Ground-state bootstrap of coupled anharmonic modes

On the whole of ℝ², with ħ = 1, H = ½(p_x² + p_y²) + V and
  V = 2x² − 0.5y² + y⁴ + xy + 2xy².
Bound the ground energy E₀ on both sides.

Bounds, including derived ones, are rounded outwards (lower ones down, upper ones up). Widths, growth factors and percentages come from the printed numbers, and keep two significant digits.

The partial derivatives of V are
  V_x = 2y² + 4x + y
  V_y = 4y³ + 4xy + x − y
Stationarity, ⟨[H, O]⟩ = 0, gives
  O = xp_x: ⟨p_x²⟩ = 2⟨xy²⟩ + 4⟨x²⟩ + ⟨xy⟩
  O = yp_y: ⟨p_y²⟩ = 4⟨y⁴⟩ + 4⟨xy²⟩ + ⟨xy⟩ − ⟨y²⟩
  O = p_x: 2⟨y²⟩ + 4⟨x⟩ + ⟨y⟩ = 0
  O = p_y: 4⟨y³⟩ + 4⟨xy⟩ + ⟨x⟩ − ⟨y⟩ = 0
So E₀ = ⟨ε⟩, with ε = 3y⁴ + 5xy² + 4x² + 2xy − y².

Every state has ⟨O†O⟩ ≥ 0, and the ground state also has ⟨O†[H, O]⟩ ≥ 0, as O cannot lower its energy. For O = ∂_x + W, with a polynomial W, these are ⟨P⟩ ≥ 0 and ⟨N⟩ ≥ 0, where
  P = xV_x + W² − W_x, N = ½V_xx − 2WV_x + 0.5|∇W|², and likewise in the other variables.

From below:
  O = ∂_x + 1.8x + 0.3y + 0.9y²: P₁ = 0.81y⁴ + 5.24xy² + 0.54y³ + 7.24x² + 2.08xy + 0.09y² − 1.8
  O = ∂_y − 0.1 + 0.7x + 0.6y + 0.4y²: P₂ = 4.16y⁴ + 4.56xy² + 0.48y³ + 0.49x² + 1.84xy − 0.72y² − 0.14x − 0.92y − 0.59
  ε − 0.5P₁ − 0.5P₂ = 0.515y⁴ + 0.1xy² − 0.51y³ + 0.135x² + 0.04xy − 0.685y² + 0.07x + 0.46y + 1.195
This equals 0.8 + vᵀGv, where the positive pivots of G's Gaussian elimination show that it is a sum of squares:
  v = (y², x, y, 1), G = [0.515, 0.05, −0.255, −0.415; 0.05, 0.135, 0.02, 0.035; −0.255, 0.02, 0.145, 0.23; −0.415, 0.035, 0.23, 0.395], pivots ≈ 0.52, 0.13, 0.0033, 0.016
Hence E₀ ≥ 0.8.

Give weight 1 to y and weight 2 to x and each momentum. Both conditions, for all O up to a total weight, and stationarity, for products of two such O, form a semidefinite program in the moments. Its least and greatest ⟨H⟩ bound E₀, and its duals are checked exactly. The width between the bounds is relative to the zero-point energy, E₀ − min V ≈ 2.03.

constraints | free moments | lower | upper | width | seconds
⟨V⟩ with position moments only | 8 | −0.7325 | none | — | 0.009
weight 2, without ⟨O†[H, O]⟩ ≥ 0 | 6 | 0.86 | none | — | 0.01
weight 2 (6 operators) | 7 | 0.86 | 1.78 | 0.45 | 0.02
weight 3 (10 operators) | 15 | 1.283 | 1.41 | 0.063 | 0.03
weight 4 (20 operators) | 24 | 1.296890 | 1.29764 | 3.7×10⁻⁴ | 0.1
weight 5 (30 operators) | 42 | 1.2969669 | 1.2969797 | 6.3×10⁻⁶ | 0.3
weight 6 (50 operators) | 55 | 1.29697027 | 1.29697030 | 1.5×10⁻⁸ | 1

Trial states give E₀ ≤ 1.45 (Hartree product) and E₀ ≤ 1.29697029 (44 oscillator states a variable). The bootstrap's upper bound passes the first at weight 3.

With constraints left out at weight 4, each bound's distance from the opposite end of the best interval, [1.29697027, 1.29697029], grows by the factor in brackets:

restriction | lower | upper
⟨O†O⟩ only without momenta | 0.88 (×5200) | 1.338 (×61)
⟨O†[H, O]⟩ ≥ 0 only to weight 3, stationarity kept | 1.2876 (×120) | 1.41 (×170)
⟨O†O⟩ only to weight 3 | 1.2929 (×51) | 1.3065 (×14)
no O of weight 4 acts on x | 1.2951 (×23) | 1.324 (×40)
no O of weight 4 acts on y | 1.2870 (×120) | 1.381 (×130)

The same constraints bound other means. The further columns are uncertified.

mean of | certified at weight 4 | a loose optimum at weight 2, without ⟨O†[H, O]⟩ ≥ 0 | Hartree product state
x | [−0.3916, −0.3902] | −0.56 | −0.23
y | [0.3762, 0.3785] | 0.25 | 0.13
x² | [0.5070, 0.5082] | 0.74 | 0.30
y² | [0.5923, 0.5941] | 1.00 | 0.39
xy | [−0.3178, −0.3163] | −0.52 | −0.029
x⁴ | [0.7980, 0.8010] | not fixed | 0.27
p_x² | [0.90577, 0.90596] | 0.93 | 1.00

The variance of y is at least 0.449, so the dipole sum rule makes its polarizability at least 4 × 0.449² ≥ 0.806. A Gaussian with variances 0.25 and 0.33, centred at (−0.19, 0.09), gives E₀ ≤ 1.480, above the best upper bound by 9.0% of the zero-point energy. The harmonic approximation min V + ½Σω, with min V ≈ −0.732 and ω ≈ 1.04, 4.04, gives 1.808, which is provably too high.